Ising model on the spinel cation lattice, with J₁, J₂, J₅ and h

The infinite spinel cation lattice has sites (1,1,−3), (3,−1,−1) of type A and (0,0,0), (2,2,0), (2,0,2), (0,2,2) of type B, repeated with periods (4,4,0), (4,0,4) and (0,4,4), with metric R² = x² + y² + z². Each site has a spin σ = ±1, and H = Σ J σᵢσⱼ − Σ h σᵢ, counting each pair once, with couplings labelled by symmetry class.

class | R² | example | pairs per site
1 | 8 | (0,0,0) to (2,2,0), B–B | 2
2 | 11 | (−3,1,1) to (0,0,0), A–B | 4
5 | 27 | (5,1,1) to (0,0,0), A–B | 4

Bound the ground-state energy per site, E₀, for (J₁, J₂, J₅, h) = (4, 3, 1, 2), (5, −2, −1, 3), (6, 1, 1, 1), (−3, −1, 1, 1) and (10, −2, 6, 33).

With spatial averages M = ⟨σ⟩ and C = ⟨σᵢσⱼ⟩, the energy per site is E = 2J₁C₁ + 4J₂C₂ + 4J₅C₅ − (1/3)hM_A − (2/3)hM_B. An inequality that holds in every state of a small cluster can be averaged over all the cluster's symmetry images. That makes it a linear constraint on these moments in any configuration, periodic or not. Below, a, b, c, … are the values on a cluster's sites, in order, and brackets give the classes of their pairs. Each step adds a constraint that the last optimum violates, and minimizes E again. The steps were picked from a wider search, with the final certificate known.

For (4, 3, 1, 2), E = −(2/3)M_A − (4/3)M_B + 8C₁ + 12C₂ + 4C₅. Term by term, E ≥ −26 at the moments (M_A, M_B, C₁, C₂, C₅) = (1, 1, −1, −1, −1).
On the pair a (0,0,0), b (−3,1,1) [types BA; in class 2], L₁ = ⟨(1−a)(1−b)⟩ = 1 − M_A − M_B + C₂ ≥ 0. It was −2 at the last optimum; now linear programming gives E ≥ −74/3 at (−1, 1, −1, −1, −1).
On (0,0,0), (2,2,0) [types BB; in class 1], L₂ = ⟨(1−a)(1−b)⟩ = 1 − 2M_B + C₁ ≥ 0. It was −2; now E ≥ −24 at (0, 0, −1, −1, −1).
On the triangle a (0,0,0), b (−3,1,1), c (0,2,2) [types BAB; ac in class 1; ab, bc in 2], ⟨(a+b+c)²⟩ = 3 + 2C₁ + 4C₂ ≥ 1, as the sum is odd, so L₃ = 1 + C₁ + 2C₂ ≥ 0. It was −2; now E ≥ −38/3 at (1, 0, −1, 0, −1).
On (0,0,0), (5,1,1) [types BA; in class 5], L₄ = ⟨(1−a)(1−b)⟩ = 1 − M_A − M_B + C₅ ≥ 0. It was −1; now E ≥ −12 at (0, 0, −1, 0, −1).
On (0,0,0), (5,1,1), (0,2,2) [types BAB; ac in 1; ab, bc in 5], (a+b+c)² ≥ 1 gives L₅ = 1 + C₁ + 2C₅ ≥ 0. It was −2; now E ≥ −26/3 at (1, 0, −1, 0, 0).
The certificate is E + 26/3 = (2/3)L₁ + (1/3)L₂ + (17/3)L₃ + 2L₅, in which no term is negative. From above, a search of periodic cells suggests σ = −1 on type A and σ = +1 on type B. Per cell 0 of 12, 24 of 24 and 24 of 24 pairs are antiparallel, and the moments are (−1, 1, 1, −1, −1), so E₀ = −26/3.
Relative to the ordering energy (a uniformly random configuration’s energy minus this one’s), 26/3, the gap went 200%, 185%, 177%, 46%, 38%, 0, and dropping one constraint reopens it to 7.7% (L₂), 131% (L₃) or 38% (L₅). Dropping just L₁ costs nothing.

For (5, −2, −1, 3), E = −M_A − 2M_B + 10C₁ − 8C₂ − 4C₅. With L₁ to L₅, E ≥ −23 at (1, 0, −1, 1, 1).
On the sites of L₁, L₆ = ⟨(1+a)(1−b)⟩ = 1 − M_A + M_B − C₂ ≥ 0. It was −1; now E ≥ −22 at (0, 0, −1, 1, 1).
On the sites of L₃, (a−b+c)² ≥ 1 gives L₇ = 1 + C₁ − 2C₂ ≥ 0. It was −2; now E ≥ −15 at (1, 0, −1, 0, 1).
On the sites of L₄, L₈ = ⟨(1+a)(1−b)⟩ = 1 − M_A + M_B − C₅ ≥ 0. It was −1; now E ≥ −14 at (0, 0, −1, 0, 1).
On the sites of L₅, (a−b+c)² ≥ 1 gives L₉ = 1 + C₁ − 2C₅ ≥ 0. It was −2; now E ≥ −11 at (1, 0, −1, 0, 0).
On (0,0,0), (2,2,0), (2,0,2) [types BBB; all pairs in class 1], (a+b+c)² ≥ 1 gives L₁₀ = 1 + 3C₁ ≥ 0. It was −2; now E ≥ −9 at (1, 1/3, −1/3, 1/3, 1/3).
On the regular tetrahedron a (0,0,0), b (2,2,0), c (2,0,2), d (0,2,2) [types BBBB; all pairs in class 1], ⟨(a+b+c+d−1)²⟩ = 5 − 8M_B + 12C₁ ≥ 1, so L₁₁ = 1 − 2M_B + 3C₁ ≥ 0. It was −2/3; now E ≥ −8 at (1, 1/2, 0, 1/2, 1/2).
The certificate is E + 8 = L₆ + (7/2)L₇ + 2L₉ + (3/2)L₁₁. Take σ = −1 only where x + y + z ≡ 0 mod 8 (6-site cell). Per cell 6 of 12, 6 of 24 and 6 of 24 pairs are antiparallel, which matches the optimum, so E₀ = −8.
Relative to the ordering energy, 8, the gap went 188%, 175%, 88%, 75%, 38%, 13%, 0, and dropping one constraint reopens it to 58% (L₇), 25% (L₉) or 13% (L₁₁). Dropping just L₆ costs nothing. For general couplings the multipliers are 2J₁ + 2J₂ + 2J₅ − h on L₆, (h − 2J₁ − 6J₂ − 2J₅)/2 on L₇, −2J₅ on L₉, (6J₁ + 6J₂ + 6J₅ − h)/6 on L₁₁ and (4h − 6J₁ − 6J₂ − 6J₅)/3 on (1 − M_A). Varying h alone, the proof holds for 3 ≤ h ≤ 4.

For (6, 1, 1, 1), E = −(1/3)M_A − (2/3)M_B + 12C₁ + 4C₂ + 4C₅. With L₁ to L₁₁, E ≥ −62/9 at (2/3, 0, −1/3, −1/3, −1/3).
On a (0,0,0), b (2,2,0), c (−3,1,1), d (2,0,2), e (0,2,2) [types BBABB; ab, ad, ae, bd, be, de in 1; ac, ce in 2; bc, cd in 5], ⟨(a+b+c+d+e)²⟩ = 5 + 12C₁ + 4C₂ + 4C₅ ≥ 1, so L₁₂ = 1 + 3C₁ + C₂ + C₅ ≥ 0. It was −2/3; now E ≥ −13/3 at (1, 0, −1/3, 0, 0).
The certificate is E + 13/3 = (1/6)L₁ + (1/6)L₄ + (1/6)L₁₁ + (23/6)L₁₂. Take σ = −1 only where x ≡ 2 mod 4 (6-site cell). Per cell 8 of 12, 12 of 24 and 12 of 24 pairs are antiparallel, which matches the optimum, so E₀ = −13/3.
Relative to the ordering energy, 13/3, the gap went 59%, 0, and dropping one constraint reopens it to 1.9% (L₁), 1.9% (L₄), 2.6% (L₁₁) or 59% (L₁₂). For general couplings the multipliers are (18J₂ + h − 2J₁ − 6J₅)/6 on L₁, (18J₅ + h − 2J₁ − 6J₂)/6 on L₄, (2J₁ − 6J₂ − 6J₅ + h)/6 on L₁₁, (2J₁ + 6J₂ + 6J₅ − h)/6 on L₁₂ and (2J₁ − 6J₂ − 6J₅)/3 on (1 − M_A). Varying h alone, the proof holds for 0 ≤ h ≤ 24. Above 24 the structure is beaten by σ = −1 only where x + y + z ≡ 0 mod 8 (6-site cell), with moments (1, 1/2, 0, 1/2, 1/2).

For (−3, −1, 1, 1), E = −(1/3)M_A − (2/3)M_B − 6C₁ − 4C₂ + 4C₅. With L₁ to L₁₂, E ≥ −43/3 at (−1, 1, 1, 1, −1).
On the sites of L₁, L₁₃ = ⟨(1−a)(1+b)⟩ = 1 + M_A − M_B − C₂ ≥ 0. It was −2; now E ≥ −14 at (0, 0, 1, 1, −1).
On (0,0,0), (2,2,0), (−3,1,1) [types BBA; ab in 1; ac in 2; bc in 5], (b+c−a)² ≥ 1 gives L₁₄ = 1 − C₁ − C₂ + C₅ ≥ 0. It was −2; now E ≥ −7 at (1, 1, 1, 1, 1).
The certificate is E + 7 = (1/2)L₄ + (1/6)L₁₃ + (7/2)L₁₄ + (5/2)(1 − C₁) + (1/3)(1 − C₂). Take σ = +1 everywhere. Per cell 0 of 12, 0 of 24 and 0 of 24 pairs are antiparallel, which matches the optimum, so E₀ = −7.
Relative to the ordering energy, 7, the gap went 105%, 100%, 0, and dropping one constraint reopens it to 100% (L₁₄). Dropping just L₄ or L₁₃ costs nothing. As M_A = 1 − (1/2)L₄ + (1/2)L₁₃ + (1/2)L₁₄ − (1/2)(1 − C₁) − (1 − C₂), and M_A ≤ 1 always, any configuration within ε of E₀ has 1 − 3ε ≤ M_A ≤ 1.

For (10, −2, 6, 33), E = −11M_A − 22M_B + 20C₁ − 8C₂ + 24C₅. With L₁ to L₁₄, E ≥ −27 at (0, 1/2, 0, 1/2, −1/2).
On a (0,−4,−4), b (−4,0,−4), c (1,1,−3), d (0,−2,−2), e (−2,0,−2), f (3,−1,−1), g (−1,3,−1), k (−4,−4,0), l (−2,−2,0), m (0,0,0), o (2,2,0), p (4,4,0), r (1,−3,1), s (−3,1,1), t (2,0,2), u (0,2,2), v (−1,−1,3), w (4,0,4), β (0,4,4) [types BBABBAABBBBBAABBABB], add these lines, whose means follow the arrows:
  −2(c + f + g + r + s + v) → −12M_A
  −(a + b + k + p + w + β) − 2(d + e + l + m + o + t + u) → −20M_B
  2(de + dl + el + ot + ou + tu) + dm + em + lm + mo + mt + mu − (ad + be + kl + op + tw + uβ) → 12C₁
  −(cd + ce + dr + es + fo + ft + go + gu + lr + ls + tv + uv) → −12C₂
  ac + ar + bc + bs + ct + cu + dg + dv + ef + ev + fl + fp + fw + gl + gp + gβ + kr + ks + or + os + ru + st + vw + vβ → 24C₅
Over 2¹⁹ states the least sum is −24, so L₁₅ = 6 − 3M_A − 5M_B + 3C₁ − 3C₂ + 6C₅ ≥ 0. It was −1; now E ≥ −74/3 at (2/3, 0, −1/3, 1/3, −1/3).
On a cluster of 19 sites, optimized weights (not listed), checked on all 2¹⁹ states, give L₁₆ = 23 − 7M_A − 19M_B + 28C₁ − 11C₂ + 22C₅ ≥ 0. It was −2; now E ≥ −293/12 at (1/6, 3/8, −1/12, 5/24, −11/24).
On the tetrahedron a (0,0,0), b (2,2,0), c (−3,1,1), d (2,0,2) [types BBAB; ab, ad, bd in 1; ac in 2; bc, cd in 5], ⟨(a+b+c+d−1)²⟩ = 5 − 2M_A − 6M_B + 6C₁ + 2C₂ + 4C₅ ≥ 1, so L₁₇ = 2 − M_A − 3M_B + 3C₁ + C₂ + 2C₅ ≥ 0. It was −1/4; now E ≥ −937/39 at (1/3, 3/13, −5/39, 11/39, −17/39).
The certificate is E + 937/39 = (15/13)L₄ + (23/78)L₅ + (157/78)L₁₅ + (25/78)L₁₆ + (61/39)L₁₇. Take σ = −1 only at (−6,0,−6), (0,2,−6), (1,1,−3), (0,−2,−2), (−10,0,−2), (4,2,−2), (−6,4,−2), (3,−1,−1), (6,−2,0), (0,0,0), (−6,2,0), (2,2,0), (0,8,0), (−7,5,1), (−3,9,1), (10,0,2), (7,−1,3), (4,0,4), (−2,2,4), (0,4,4), (0,−2,6), (6,0,6), (3,−1,7), (2,0,10), with periods (8,4,−4), (4,8,4), (12,−8,12) (72-site cell). Per cell 84 of 144, 104 of 288 and 172 of 288 pairs are antiparallel, and the moments are (1/2, 1/4, −1/6, 5/18, −7/36), so −937/39 ≤ E₀ ≤ −191/9. The gap, (15/13)·(1/18) + (23/78)·(4/9) + (157/78)·(3/4) + (25/78)·(11/4) + (61/39)·(5/36) = 328/117, comes from L₄ = 1/18, L₅ = 4/9, L₁₅ = 3/4, L₁₆ = 11/4 and L₁₇ = 5/36. The search did not close it.
Relative to the ordering energy, 191/9, the gap went 27%, 16%, 15%, 13%, and dropping one constraint widens it to 14% (L₄), 14% (L₅), 18% (L₁₅), 16% (L₁₆) or 15% (L₁₇). The simpler choice of σ = −1 only at (0,2,−6), (0,4,−4), (1,1,−3), (0,−2,−2), (−2,0,−2), (3,−1,−1), (6,−2,0), (−6,2,0), (2,2,0), (−2,6,0), (0,8,0), (0,−6,2), (2,0,2), (6,4,2), (3,3,3), (0,4,4), (5,5,5), (0,−2,6), with periods (4,8,−4), (−4,8,4), (4,0,12) (48-site cell) has moments (1/2, 1/8, −1/4, 7/24, −5/24), so the certificate's nonzero terms are L₄ = 1/6, L₅ = 1/3, L₁₅ = 1, L₁₆ = 7/3 and L₁₇ = 1/4, and it lies (15/13)·(1/6) + (23/78)·(1/3) + (157/78)·1 + (25/78)·(7/3) + (61/39)·(1/4) = 179/52 above the lower bound.

The searches whose results were kept took 3 s.